Exactly solvable pieces for the mixed-spin (1, 1/2) Heisenberg model on the square-kagome lattice with the diameters of its octagons, J = (1, 1, 1, 1)

Spins 1 (A sites) and 1/2 (B sites) sit on the infinite square-kagome lattice with the diameters of its octagons. Its 2D cell has six sites (A1, A2, B1 to B4), and B3(0,1) is B3 shifted by (0,1) cells. Each cell's 16 bonds form four symmetry classes:
class 1, J₁ = 1: A1–B1, A1–B2, A1–B3(0,1), A1–B4(0,1), A2–B1, A2–B2(−1,0), A2–B3, A2–B4(−1,0) (making a connected net)
class 2, J₂ = 1: B1–B2, B1–B3, B2–B4, B3–B4 (making squares)
class 3, J₃ = 1: A1–A1(1,0), A2–A2(0,1) (diameters, making chains)
class 4, J₄ = 1: B1–B4(−1,1), B2–B3(1,1) (diameters, making dimers)
H = Σ J Sᵢ·Sⱼ counts each bond once, with ħ = 1. Bound the ground-state energy per site, e.

Decimal bounds are rounded outwards (lower ones down, upper ones up). Gaps and percentages come from the printed numbers.

Let cₖ be the mean of ⟨S·S⟩ over class k. The classes have 4/3, 2/3, 1/3 and 1/3 bonds per site, so e = (4/3)c₁ + (2/3)c₂ + (1/3)c₃ + (1/3)c₄. An operator inequality on a small piece, averaged over its symmetry copies, constrains c₁, c₂, c₃ and c₄ in any state. Minimizing e under such constraints gives a lower bound. A piece's sites are numbered as listed, and a sum of spins shares its letter with its quantum number.

Single bonds allow −1 ≤ c₁ ≤ 1/2 for spins 1/2 and 1, −3/4 ≤ c₂, c₄ ≤ 1/4 for spins 1/2 and 1/2 and −2 ≤ c₃ ≤ 1 for spins 1 and 1, so e ≥ −11/4, with the optimum c = (−1, −3/4, −2, −3/4).

Stars.
(a) On the five-arm star {B1, B2, B3, B4(−1,1), A1, A2}, K = S₂+…+S₆ and T = S₁+K give S₁·K = (1/2)T(T+1) − (1/2)K(K+1) − 3/8, with minimum −9/4 at (K, T) = (7/2, 3) (next −7/4 at (5/2, 2), then −5/4 at (3/2, 1)). Its bonds 1–5, 1–6 (class 1), 1–2, 1–3 (class 2) and 1–4 (class 4) give 2c₁ + 2c₂ + c₄ ≥ −9/4, which the last optimum's −17/4 violates.
(b) On the six-arm star {A1, B1, B2, B3(0,1), B4(0,1), A1(1,0), A1(−1,0)}, K = S₂+…+S₇ and T = S₁+K give S₁·K = (1/2)T(T+1) − (1/2)K(K+1) − 1, with minimum −5 at (K, T) = (4, 3) (next −4 at (3, 2), then −3 at (2, 1)). Its bonds 1–2, 1–3, 1–4, 1–5 (class 1) and 1–6, 1–7 (class 3) give 4c₁ + 2c₃ ≥ −5, which the last optimum's −8 violates.
By (a) and (b), e = (1/3)(2c₁ + 2c₂ + c₄) + (1/6)(4c₁ + 2c₃) ≥ −3/4 − 5/6 = −19/12, now at c = (−3/4, −1/4, −1, −1/4).

Simplices gain nothing, as c = (−3/4, −1/4, −1, −1/4) still satisfies the one inequality kept for these pieces: 2c₁ + c₂ ≥ −7/4, from equal weights on the triangle {B1, B2, A1}.

Complete multipartite pieces gain nothing, as c = (−3/4, −1/4, −1, −1/4) still satisfies both inequalities kept for these pieces: 2c₁ + c₃ + c₄ ≥ −15/4, from equal weights on the square {B1(1,0), A1, B4(0,1), A1(1,0)} (opposite corners first); and 4c₂ ≥ −2, from equal weights on the square {B1, B4, B2, B3} (opposite corners first).

Pieces with weighted inner bonds.
(c) On the 5-site piece {B1, B4(−1,1), A2, B2, A1}, K = S₄+S₅, L = S₂+S₃+K and T = S₁+L give 3S₁·L + S₄·S₅ = (3/2)T(T+1) − (3/2)L(L+1) + (1/2)K(K+1) − 5/2, with minimum −11/2 at (K, L, T) = (1/2, 2, 3/2) and (3/2, 3, 5/2) (next −4 at (1/2, 1, 1/2) and (3/2, 2, 3/2)). Its bonds 1–3, 1–5, 4–5 (class 1), 1–4 (class 2) and 1–2 (class 4), counted with their weights, give 7c₁ + 3c₂ + 3c₄ ≥ −11/2, which the last optimum's −27/4 violates.
(d) On the 6-site piece {B1, B4(−1,1), B2, A1, B3, A2}, K = S₃+S₄, L = S₅+S₆, M = S₂+K+L and T = S₁+M give 3S₁·M + S₅·S₆ + S₃·S₄ = (3/2)T(T+1) − (3/2)M(M+1) + (1/2)L(L+1) + (1/2)K(K+1) − 31/8, with minimum −23/4 at (K, L, M, T) = (1/2, 1/2, 3/2, 1), (1/2, 3/2, 5/2, 2) and (3/2, 3/2, 7/2, 3) (next −17/4), up to swapping like groups of sites. Its bonds 1–4, 1–6, 3–4, 5–6 (class 1), 1–3, 1–5 (class 2) and 1–2 (class 4), counted with their weights, give 8c₁ + 6c₂ + 3c₄ ≥ −23/4, which the last optimum's −33/4 violates.
(e) On the 7-site piece {A1, A1(1,0), A1(−1,0), B1, B2, B3(0,1), B4(0,1)}, K = S₄+S₅, L = S₆+S₇, M = S₂+S₃+K+L and T = S₁+M give S₁·M + S₆·S₇ + S₄·S₅ = (1/2)T(T+1) − (1/2)M(M+1) + (1/2)L(L+1) + (1/2)K(K+1) − 5/2, with minimum −9/2 at (K, L, M, T) = (0, 0, 2, 1), (0, 1, 3, 2) and (1, 1, 4, 3) (next −7/2), up to swapping like groups of sites. Its bonds 1–4, 1–5, 1–6, 1–7 (class 1), 4–5, 6–7 (class 2) and 1–2, 1–3 (class 3) give 4c₁ + 2c₂ + 2c₃ ≥ −9/2, which the last optimum's −11/2 violates.
By c₄ ≥ −3/4, (c), (d) and (e), e = (1/18)c₄ + (2/27)(7c₁ + 3c₂ + 3c₄) + (1/54)(8c₁ + 6c₂ + 3c₄) + (1/6)(4c₁ + 2c₂ + 2c₃) ≥ −1/24 − 11/27 − 23/216 − 3/4 = −47/36, now at c = (−1/2, 1/12, −4/3, −3/4).

Trial states give upper bounds.
Point the spins in a plane, with A1 at 0°, A2 at 90°, B1 at 225°, B2 at 135°, B3 at 315°, B4 at 45°, and turn them by 180° and 180° per cell along the two axes. Then c₁ = (1/2)cos 135°, c₂ = (1/4)cos 90°, c₃ = cos 180° and c₄ = (1/4)cos 180°, so e ≤ −0.8880.
Put B1 and B3 down and A1, A2, B2 and B4 up, reversing with each step along the first or second axis. Then 6 of 8, 2 of 4, 2 of 2 and 2 of 2 bonds are antiparallel, so c = (−1/4, 0, −1, −1/4) and e ≤ −3/4 = −0.75.
On each antiparallel bond, with i up and j down, now apply exp(−2iθ SˣᵢSʸⱼ), and write s = sin θ, u = cos θ. These gates commute, and a partner of spin S shortens a site's mean spin by u^(2S). Summing 2S over a site's partners gives m = 6 (A1, B1, B4), 8 (A2) and 4 (B2, B3). With g = uᵐ⁻¹, a gated bond's ⟨S·S⟩ is multiplied by gᵢgⱼ + s(gᵢ + gⱼ), and any other's by u^(2S) for each partner that its ends don't share:
  c₁ = (1/8)u⁸ − (1/4)u¹⁰ − (1/8)u¹² − (1/8)su³ − (3/8)su⁵ − (1/4)su⁷
  c₂ = (1/8)u⁶ − (1/8)u⁸ − (1/8)su³ − (1/8)su⁵
  c₃ = −(1/2)u¹⁰ − (1/2)u¹⁴ − su⁵ − su⁷
  c₄ = −(1/8)u⁶ − (1/8)u¹⁰ − (1/4)su³ − (1/4)su⁵
At s = 0.2, c ≈ (−0.3301, −0.0417, −1.1374, −0.3047) and e ≤ −0.9486.

Each row keeps the pieces above it, except in the last column. Gaps run from the exact fractions above to the −0.9486 of the gated state, relative to its magnitude.
pieces added | inequalities kept for these pieces (the strongest for each left side) | e ≥ | gap | e ≥ from these and single bonds
single bonds | 8 | −2.7500 | 190% | −2.7500
stars | 18 | −1.5834 | 67% | −1.5834
simplices | 1 | −1.5834 | 67% | −2.0834
complete multipartite pieces | 2 | −1.5834 | 67% | −2.2500
pieces with weighted inner bonds | 24 | −1.3056 | 38% | −1.3056
The last column also rests on:
  for simplices, e = (1/3)c₃ + (1/3)c₄ + (2/3)(2c₁ + c₂) ≥ −2/3 − 1/4 − 7/6 = −25/12
  for complete multipartite pieces, e = (2/3)c₁ + (1/3)(2c₁ + c₃ + c₄) + (1/6)(4c₂) ≥ −2/3 − 5/4 − 1/3 = −9/4
Of the inequalities kept in all rows together, 37 aren't printed above, as no bound in the table needs them.

So −1.3056 ≤ e ≤ −0.9486. The gated state leaves slack 0.4453 in c₄ ≥ −3/4, 2.1501 in (c), 1.9449 in (d) and 0.8214 in (e). Multiplied by 1/18, 2/27, 1/54 and 1/6, that is 7%, 45%, 10% and 38% of the gap of 0.3570. With e ≤ −0.9486, single bonds and the lettered inequalities force c₁ ≤ 0.352; c₃ ≤ 0.405.

Varying J₃ alone also uses:
  4c₁ + 2c₂ ≥ −5/2, from weights 1 (1–2, 1–3, 1–4, 1–5, 2–3, 4–5) on the bow tie {A1, B1, B2, B3(0,1), B4(0,1)}
The bound is then a broken line:
J₃ | optimal c | e ≥
0 to 4/5 | (−7/10, 3/20, −1, −7/20) | −19/20 − (1/3)J₃
4/5 to 2 | (−1/2, 1/12, −4/3, −3/4) | −31/36 − (4/9)J₃